Weighted Anderson clusters for a spin-½ Heisenberg strip with four sites, one triangle and two pendant spins per cell

Each cell n ∈ ℤ has spins aₙ, bₙ, cₙ and dₙ of length ½ (ħ = 1), and

H = Σₙ [0.5 (aₙ·bₙ + bₙ·cₙ + bₙ·dₙ + dₙ·bₙ₊₁) − dₙ·dₙ₊₁].

Bound the ground-state energy per cell, e, by sharing each coupling among its copies in a finite cluster, equally and then optimally.

Gaps and percentage ranges come from the printed, rounded bounds, and the ranges are rounded outwards (lower ends down, upper ends up).

If the translates of K add up to H, then e is at least K's lowest level. All bounds are verified and rounded outwards. On the consecutive sites d₁, a₂, b₂, c₂, d₂ (written d₁…d₂), equal shares give

K = (1/2) (a₂·b₂ + b₂·c₂ + b₂·d₂ + d₁·b₂) − d₁·d₂.

For total spin 3/2, with d₁ + a₂, d₁ + a₂ + b₂ and d₁ + a₂ + b₂ + c₂ of lengths (0, ½, 1), (1, ½, 1), (1, 3/2, 1) or (1, 3/2, 2), the matrix is [[1/4, √3/12, √6/24, √10/8], [√3/12, −3/4, √2/4, √30/12], [√6/24, √2/4, −1/16, √15/48], [√10/8, √30/12, √15/48, 9/16]]. The sectors of K begin at −0.75 for total spin ½ (5 multiplets), −1 for 3/2 (4) and 0.25 for 5/2 (1). So e ≥ −1.

On a₁…d₂, equal shares give

K = (1/4) (a₁·b₁ + a₂·b₂ + b₁·c₁ + b₂·c₂ + b₁·d₁ + b₂·d₂) + (1/2) d₁·b₂ − d₁·d₂.

The sectors of K begin at −0.865 for total spin 0 (14 multiplets), −0.975 for 1 (28), −1.02104 for 2 (20), −0.566 for 3 (7) and 0.25 for 4 (1). So e ≥ −1.022.

The lowest multiplet has ⟨a₁·b₁⟩ = −0.47 and ⟨a₂·b₂⟩ = −0.31; ⟨b₁·c₁⟩ = −0.47 and ⟨b₂·c₂⟩ = −0.31; ⟨b₁·d₁⟩ = −0.24 and ⟨b₂·d₂⟩ = −0.38. To first order, moving part of a positive coupling to a copy with a higher mean raises the level, though the joint optimum need not follow this for every copy. Optimizing and rounding gives

K = 0.06 a₁·b₁ + 0.44 a₂·b₂ + 0.06 b₁·c₁ + 0.44 b₂·c₂ + 0.14 b₁·d₁ + 0.36 b₂·d₂ + 0.5 d₁·b₂ − d₁·d₂.

The sectors of K begin at −0.934 for total spin 0, −0.970 for 1, −0.996 for 2, −0.844 for 3 and 0.25 for 4. So e ≥ −0.996.

Matrix-product states of bond dimension χ give e ≤ −0.956 (χ = 2), −0.9606 (χ = 4) and −0.9627 (χ = 8 to 48). For 13 of the 30 clusters tried, picked by their results, the table has the lower bound with equal shares, that level's total spin, and the bound with optimized shares. A gap is the distance to −0.9627 as a fraction of |e| ≈ 0.9627.

cluster | spins | states | equal shares | total spin | gap | optimized | gap | time
d₁…d₂ | 5 | 32 | −1 | 3/2 | 3.9% | −1 | 3.9% | 0.02 s
c₁…d₂ | 6 | 64 | −1 | degenerate | 3.9% | −1 | 3.9% | 0.02 s
b₁…d₂ | 7 | 128 | −1.050 | 3/2 | 9.1% | −1.000 | 3.9% | 0.04 s
a₁…d₂ | 8 | 256 | −1.022 | 2 | 6.2% | −0.996 | 3.5% | 0.1 s
a₁…a₃ | 9 | 512 | −1.022 | degenerate | 6.2% | −0.996 | 3.5% | 0.1 s
b₁…b₃ | 9 | 512 | −1.071 | 3/2 | 11% | −0.999 | 3.8% | 0.08 s
c₁…c₃ | 9 | 512 | −1.022 | degenerate | 6.2% | −0.996 | 3.5% | 0.1 s
d₁…d₃ | 9 | 512 | −0.982 | 5/2 | 2.0% | −0.978 | 1.6% | 0.2 s
c₁…d₃ | 10 | 1024 | −0.982 | degenerate | 2.0% | −0.978 | 1.6% | 0.2 s
b₁…d₃ | 11 | 2048 | −1.013 | 5/2 | 5.2% | −0.978 | 1.6% | 0.4 s
a₁…d₃ | 12 | 4096 | −0.992 | 3 | 3.0% | −0.976 | 1.4% | 1 s
d₁…d₄ | 13 | 8192 | −0.976 | 7/2 | 1.4% | −0.9706 | 0.82% | 6 s
c₁…d₄ | 14 | 16384 | −0.976 | degenerate | 1.4% | −0.9706 | 0.82% | 10 s

So −0.9706 ≤ e ≤ −0.9627. The lower bound comes from the row d₁…d₄, by a separate certificate that is not printed. The cluster b₁…b₃, which cuts a₁·b₁, d₀·b₁, d₀·d₁ on the left and b₃·c₃, b₃·d₃, d₂·d₃ on the right, leaves an optimized gap of 0.0363, which is 2.4 times the 0.0153 of d₁…d₃, which cuts b₁·d₁, d₀·d₁ on the left and d₃·b₄, d₃·d₄ on the right. On b₁…d₃ optimizing gains 0.035. With the rest kept equal, reweighting aₙ·bₙ, bₙ·cₙ, bₙ·dₙ and dₙ·bₙ₊₁ alone recovers over 99.9% of the unrounded gain; dₙ·dₙ₊₁ alone, 5% (separate gains need not add up).

On d₁…d₄, the rounded shares below, listed from left to right, prove e ≥ −0.9707. This cluster's −0.9706 in the table above uses the shares before rounding. At the optimum, some state of the lowest level gives all copies of a term one mean. The means are uncertified.

term | copies' means at equal shares | new shares | common mean at the optimum | trial state
aₙ·bₙ | −0.40, −0.41, −0.40 | 0.16, 0.19, 0.15 | −0.408 | −0.417
bₙ·cₙ | −0.40, −0.41, −0.40 | 0.16, 0.19, 0.15 | −0.408 | −0.417
bₙ·dₙ | −0.31, −0.31, −0.37 | 0.2, 0.19, 0.11 | −0.323 | −0.310
dₙ·bₙ₊₁ | −0.37, −0.31, −0.31 | 0.11, 0.19, 0.2 | −0.323 | −0.310
dₙ·dₙ₊₁ | 0.24, 0.24, 0.24 | −0.19, −0.62, −0.19 | 0.239 | 0.236

The classical energy is −0.75, so fluctuations deepen it by 28.3 to 29.5%. Linear spin-wave theory gives −0.9483, above [−0.9706, −0.9627].

With coupling J on dₙ·dₙ₊₁, the cluster a₁…d₂ has these rounded best shares. The upper bounds use χ ≤ 16.

J | equal-share bound | shares of aₙ·bₙ | bₙ·cₙ | bₙ·dₙ | e ≥ | e ≤
−0.25 | −0.840 | 0, 0.5 | 0, 0.5 | 0, 0.5 | −0.8125 | −0.789
−0.5 | −0.900 | 0.05, 0.45 | 0.05, 0.45 | 0.1, 0.4 | −0.872 | −0.846
−1.5 | −1.145 | 0.1, 0.4 | 0.1, 0.4 | 0.2, 0.3 | −1.121 | −1.081
−2 | −1.269 | 0.1, 0.4 | 0.1, 0.4 | 0.2, 0.3 | −1.245 | −1.201